The curvature of the energy in N for the spin-1/2 XXZ model on a graph of five sites and five bonds

The bonds ⟨ij⟩ are 1–2, 2–3, 2–4, 2–5, 4–5. H = Σ J [Δ SᵢᶻSⱼᶻ − SᵢˣSⱼˣ − SᵢʸSⱼʸ], in the sector whose total Sᶻ is N below its maximum. With E(N) the lowest eigenvalue, is G = E(N + 1) + E(N − 1) − 2E(N) positive?
  N = 2; J = 8 on 4–5 and 4 elsewhere; Δ = 2

Bounds are rounded outwards (lower ones down, upper ones up). Percentages come from the rounded numbers as printed.

Take N = 1. No off-diagonal element is positive, so by Perron–Frobenius some ground state is nonnegative and has every symmetry. Up to the site permutations (1 3) and (4 5), the amplitudes (with their weights) are ψ₁ on ↓↑↑↑↑ (2), ψ₂ on ↑↓↑↑↑ (1), ψ₃ on ↑↑↑↓↑ (2). The weight w counts the configurations that share an amplitude. H is symmetric for the squared norm Σ wψ², and ⟨H⟩ = Σ wψ(Hψ)/Σ wψ². On the amplitudes, H acts as
  (Hψ)₁ = 8ψ₁ − 2ψ₂
  (Hψ)₂ = −4ψ₁ − 4ψ₂ − 4ψ₃
  (Hψ)₃ = −2ψ₂ − 4ψ₃
For any positive ψ, the lowest level is a weighted average of the entry-by-entry ratios Hψ/ψ, as the overlap of ψ with that nonnegative ground state shows. So the least ratio is a lower bound (Barta), while ⟨H⟩ is an upper bound. ψ = (5, 36, 23) gives Hψ = (−32, −256, −164), with ratios of about −6.4, −7.11, −7.13. The least gives E(1) ≥ −164/23 ≥ −7.1305, and ⟨H⟩ = (−320 − 9216 − 7544)/(50 + 1296 + 1058) = −4270/601 ≤ −7.1048.

Take N = 2. The amplitudes (with their weights) are ψ₁ on ↓↓↑↑↑ (2), ψ₂ on ↓↑↓↑↑ (1), ψ₃ on ↓↑↑↓↑ (4), ψ₄ on ↑↓↑↓↑ (2), ψ₅ on ↑↑↑↓↓ (1). Now
  (Hψ)₁ = −2ψ₂ − 4ψ₃
  (Hψ)₂ = −4ψ₁ + 4ψ₂
  (Hψ)₃ = −2ψ₁ − 8ψ₃ − 2ψ₄
  (Hψ)₄ = −4ψ₃ − 12ψ₄ − 2ψ₅
  (Hψ)₅ = −4ψ₄ + 4ψ₅
ψ = (1, 1, 3, 8, 2) gives Hψ = (−14, 0, −42, −112, −24), with ratios −14, 0, −14, −14, −12. The least gives E(2) ≥ −14, and ⟨H⟩ = (−28 − 504 − 1792 − 48)/(2 + 1 + 36 + 128 + 4) = −2372/171 ≤ −13.8713.

Take N = 3. The amplitudes (with their weights) are ψ₁ on ↓↓↓↑↑ (1), ψ₂ on ↓↓↑↓↑ (4), ψ₃ on ↓↑↓↓↑ (2), ψ₄ on ↓↑↑↓↓ (2), ψ₅ on ↑↓↑↓↓ (1). Now
  (Hψ)₁ = 4ψ₁ − 4ψ₃
  (Hψ)₂ = −8ψ₂ − 2ψ₃ − 2ψ₄
  (Hψ)₃ = −2ψ₁ − 4ψ₂ − 12ψ₃
  (Hψ)₄ = −4ψ₂ − 2ψ₅
  (Hψ)₅ = −4ψ₄ + 4ψ₅
ψ = (2, 3, 8, 1, 1) gives Hψ = (−24, −42, −112, −14, 0), with ratios −12, −14, −14, −14, 0. The least gives E(3) ≥ −14, and ⟨H⟩ = (−48 − 504 − 1792 − 28)/(4 + 36 + 128 + 2 + 1) = −2372/171 ≤ −13.8713.

Hence G ≥ −14 − 7.1305 − 2·(−13.8713) = 6.6121 and G ≤ −13.8713 − 7.1048 − 2·(−14) = 7.0239, a range of 6.0% of the uncertified numerical value 6.836. So G > 0, and at any chemical potential μ strictly between −6.7408 and −0.1287, E − μN is lower at N = 2 than at 1 or 3.